Bottom of the lowest band, from local energies, in a hexagonal lattice with space group P6₃/mcm

A particle in the infinite continuum has H = −∇² + V, where

V = 1.5 C₁ + C₂
C₁ = cos x + cos y + cos(x − y)
C₂ = [sin(2x − y) − sin(x − 2y) − sin(x + y)] sin z

The coordinates are the phases bᵢ·r of the cell's reciprocal basis, so ∇² = ∂x² + ∂x∂y + ∂y² + 0.5∂z², with energies in units of ħ²b₁²/2m. Reciprocal vectors G = (h, j, l) have integer entries, and |G|² = h² + hj + j² + 0.5l². Bound the least energy E₀, which is measured from V's mean.

Bounds are rounded outwards (lower ones down, upper ones up). Percentages come from the printed numbers.

Term by term V ≥ −(1.5×3 + 1×3) = −7.5, and subdividing the cell proves V ≥ v = −3.07. To improve on E₀ ≥ −3.07, write H = (∇ + ∇S)†·(∇ + ∇S) + ε, with S real and periodic. Here ε = V + ∇²S − |∇S|² is the local energy of exp(−S). The first term is nonnegative and annihilates exp(−S), so min ε ≤ E₀ ≤ max ε (Barta).

Build S from C₁ and C₂. Each symmetrized wave C below has −∇²C = tC, so its coefficient in ∇Cᵢ·∇Cⱼ is that in CᵢCⱼ times (tᵢ + tⱼ − t)/2.

wave | t | size at most
C₁ | 1 | 3
C₂ | 3.5 | 3
C₃ = cos 2z | 2 | 1
C₄ = cos(2x − y) + cos(x − 2y) + cos(x + y) | 3 | 3
C₅ = cos 2x + cos 2y + cos(2x − 2y) | 4 | 3
C₆ = [cos(2x − y) + cos(x − 2y) + cos(x + y)] cos 2z | 5 | 3
C₇ = [sin(3x − 2y) + sin(3x − y) − sin(2x − 3y) − sin(2x + y) − sin(x − 3y) − sin(x + 2y)] sin z | 7.5 | 6
C₈ = cos 3x + cos 3y + cos(3x − 3y) | 9 | 3
C₉ = [cos 3x + cos 3y + cos(3x − 3y)] cos 2z | 11 | 3
C₁₀ = cos(4x − 2y) + cos(2x − 4y) + cos(2x + 2y) | 12 | 3
C₁₁ = [cos(4x − 2y) + cos(2x − 4y) + cos(2x + 2y)] cos 2z | 14 | 3

C₁² = 3/2 + C₁ + C₄ + (1/2) C₅, so |∇C₁|² = 3/2 + (1/2) C₁ − (1/2) C₄ − (1/2) C₅
C₁C₂ = (1/2) C₇, so ∇C₁·∇C₂ = −(3/4) C₇
C₂² = 3/4 − (3/4) C₃ − (1/2) C₄ + (1/2) C₆ + (1/2) C₈ − (1/2) C₉ − (1/4) C₁₀ + (1/4) C₁₁, so |∇C₂|² = 21/8 − (15/8) C₃ − C₄ + (1/2) C₆ − (1/2) C₈ + C₉ + (5/8) C₁₀ − (7/8) C₁₁

For S = s₁C₁ + s₂C₂, ε has mean −1.5 s₁² − 2.625 s₂², and its terms include C₁ times 1.5 − s₁ − 0.5 s₁² and C₂ times 1 − 3.5 s₂.

The coefficients 1.5 and 2/7 would make ∇²S cancel V. Tuned for a term-by-term estimate, S = 0.1 C₁ + 0.27 C₂ gives
ε = −0.2063625 + 1.395 C₁ + 0.055 C₂ + 0.1366875 C₃ + 0.0779 C₄ + 0.005 C₅ − 0.03645 C₆ + 0.0405 C₇ + 0.03645 C₈ − 0.0729 C₉ − 0.0455625 C₁₀ + 0.0637875 C₁₁.
The waves add up to at most 5.744 in size, so E₀ ≥ −5.96, which is no better than v.

Tuned for the true minimum, S = 0.52 C₁ + 0.2 C₂ gives
ε = −0.5106 + 0.8448 C₁ + 0.3 C₂ + 0.075 C₃ + 0.1752 C₄ + 0.1352 C₅ − 0.02 C₆ + 0.156 C₇ + 0.02 C₈ − 0.04 C₉ − 0.025 C₁₀ + 0.035 C₁₁.
At (0, π, π/2), ε ≈ −1.46, and subdivision proves −1.48 ≤ ε ≤ 3.0 everywhere.

Since min ε is concave in S, it can be maximized numerically, and then proved by subdivision. The listed waves join S in order of their terms' sizes in the last ε above. The shortfall is measured from the upper end of −1.2174 ≤ E₀ ≤ −1.2173, which Ritz's method and a Schur complement give in 688 fully symmetric functions (the ground state is positive, so it has that symmetry).

waves in S | rounded coefficients of C₁, C₂ | E₀ ≥ | relative shortfall | time
C₁ and C₂ | 0.53, 0.20 | −1.458 | 20% | 2.6 s
+ C₄, C₇ | 0.55, 0.21 | −1.423 | 17% | 3.0 s
+ C₅, C₉, C₁₁ | 0.65, 0.23 | −1.331 | 9.3% | 0.6 s
+ C₃, C₆, C₈, C₁₀ | 0.67, 0.24 | −1.260 | 3.5% | 0.7 s
+ 11 more from the previous row's ε | 0.73, 0.25 | −1.236 | 1.5% | 0.9 s

Add one wave to C₁ and C₂ and optimize again, for six of the nine others. C₇ with a rounded coefficient of 0.0082 gives E₀ ≥ −1.423 (removing 15% of the shortfall). C₃, C₄, C₅, C₉ and C₁₁ each remove little or nothing.

Second-order perturbation theory gives −1.5²×(3/2)/1 − 1²×(3/4)/3.5 ≈ −3.589, which is provably too low, by about 195% of |E₀|.